Temple and Lehmann bounds for a sum of two powers in the s wave

In the continuum in three dimensions, H = −∇² + V(r) (ħ = 1, mass ½), with V(r) = √r − 1/r. Bound the lowest level E with ℓ = 0, using N-term polynomials in r times r e^(−0.9r) or in r² times r e^(−0.25r²) as reduced radial functions. Errors are relative to the kinetic energy.

Bounds are rounded outwards (lower ones down, upper ones up), and Temple's parameter ρ is rounded down. Errors and the gap come from the printed numbers.

Temple's bound, E ≥ ⟨H⟩ − σ²/(ρ − ⟨H⟩) with σ² = ⟨H²⟩ − ⟨H⟩², follows from (H − E)(H − ρ) ≥ 0. It needs a ρ above ⟨H⟩ and no higher than the rest of this sector's spectrum. Interval arithmetic shows V ≥ 2.408 − 3.07/r. That Coulomb potential, a constant plus −b/r with b = 3.07, adds −b²/(2n + 2)² to that constant for n nodes. It therefore has its second level at 2.408 − (3.07/4)² ≈ 1.8189, so take ρ = 1.81. For reference, node counting gives 1.127509870 < E < 1.127509871, with a kinetic energy near 0.734. The tables give the N-term Ritz upper bound, that state's variance and Temple bound, and Lehmann's lower bound. Brackets give errors from the middle of the node count's interval.

For u = r e^(−0.9r), Hu/u = 0.8/r − 0.81 + √r. ⟨1/r⟩ = 0.9 and ⟨√r⟩ = 5√5 √π/16 ≈ 1.23854, so ⟨H⟩ ≈ 1.14854. The square is 0.64/r² − 1.296/r + 1.6/√r + 0.6561 − 1.62√r + r, so ⟨H²⟩ ≈ 1.036800 − 1.166400 + 1.426798 + 0.656100 − 2.006434 + 1.666667 ≈ 1.61353 and σ² ≈ 0.29439. Temple subtracts 0.29439/0.66146 ≈ 0.4451.
With u normalized and ru added, the matrices of 1, H and H² are S ≈ [[1, 1.66667], [1.66667, 3.7037]], H ≈ [[1.14854, 1.85827], [1.85827, 5.35401]] and G ≈ [[1.61353, 1.30734], [1.30734, 10.6334]]. From the unrounded entries, Ritz's equation is λ² − 3.68671λ + 2.91181 ≈ 0. Lehmann's bound, the best Temple bound in the span, is the root below ρ of det(G − ρH − λ(H − ρS)), here λ² − 10.5967λ + 10.3901 ≈ 0.
N | Ritz | its σ² | its Temple bound | Lehmann
1 | 1.149 (2.9%) | 0.2944 | 0.703 (58%) | 0.703 (58%)
2 | 1.147 (2.7%) | 0.198 | 0.848 (38%) | 1.093 (4.7%)
3 | 1.12914 (0.22%) | 0.0110 | 1.112 (2.1%) | 1.1242 (0.45%)
4 | 1.127548 (0.0052%) | 0.00101 | 1.1260 (0.21%) | 1.12715 (0.049%)
6 | 1.1275155 (0.00077%) | 0.0000528 | 1.127438 (0.0098%) | 1.127484 (0.0035%)
8 | 1.12751009 (0.000030%) | 0.00003416 | 1.127460 (0.0068%) | 1.127499 (0.0015%)
At N = 8 (50 ms), the Ritz state's innermost 1% of probability carries 94% of σ², and its outermost 1% carries under 1%. The node count's ρ = 2.16 would take Lehmann's bound to 1.1275035 (0.00087%).

For u = r e^(−0.25r²), Hu/u = −1/r + 1.5 + √r − 0.25r². ⟨1/r⟩ = √2/√π ≈ 0.79788456, ⟨√r⟩ ≈ 1.2332684 and ⟨r²⟩ = 3, so ⟨H⟩ ≈ 1.185384. The square is 1/r² − 3/r − 2/√r + 2.25 + 3√r + 1.5r − 0.75r² − 0.5r^(5/2) + 0.0625r⁴, so ⟨H²⟩ ≈ 1.0000000 − 2.3936537 − 1.7200800 + 2.2500000 + 3.6998053 + 2.3936537 − 2.2500000 − 2.1582198 + 0.9375000 ≈ 1.759006 and σ² ≈ 0.35387. Temple subtracts 0.35387/0.62462 ≈ 0.5665.
Adding r²u gives S ≈ [[1, 3], [3, 15]], H ≈ [[1.18538, 3.47067], [3.47067, 25.6073]] and G ≈ [[1.75901, 4.45775], [4.45775, 54.9861]]. From the unrounded entries, Ritz's equation is λ² − 3.76068λ + 3.05150 ≈ 0. Lehmann's is λ² − 4.15477λ + 2.31829 ≈ 0.
N | Ritz | its σ² | its Temple bound | Lehmann
1 | 1.186 (8.0%) | 0.354 | 0.618 (69%) | 0.618 (69%)
2 | 1.185 (7.8%) | 0.343 | 0.636 (67%) | 0.664 (63%)
3 | 1.146 (2.5%) | 0.265 | 0.746 (52%) | 0.833 (40%)
4 | 1.144 (2.2%) | 0.2635 | 0.748 (52%) | 0.834 (40%)
6 | 1.1359 (1.1%) | 0.2315 | 0.792 (46%) | 0.880 (34%)
8 | 1.1330 (0.75%) | 0.210 | 0.822 (42%) | 0.902 (31%)
At N = 8 (80 ms), the Ritz state's innermost 1% of probability carries 82% of σ², and its outermost 1% carries 1%.

With ρ = 1.81, the tables give at best 1.127499 ≤ E ≤ 1.12751009, a gap of 0.0015%.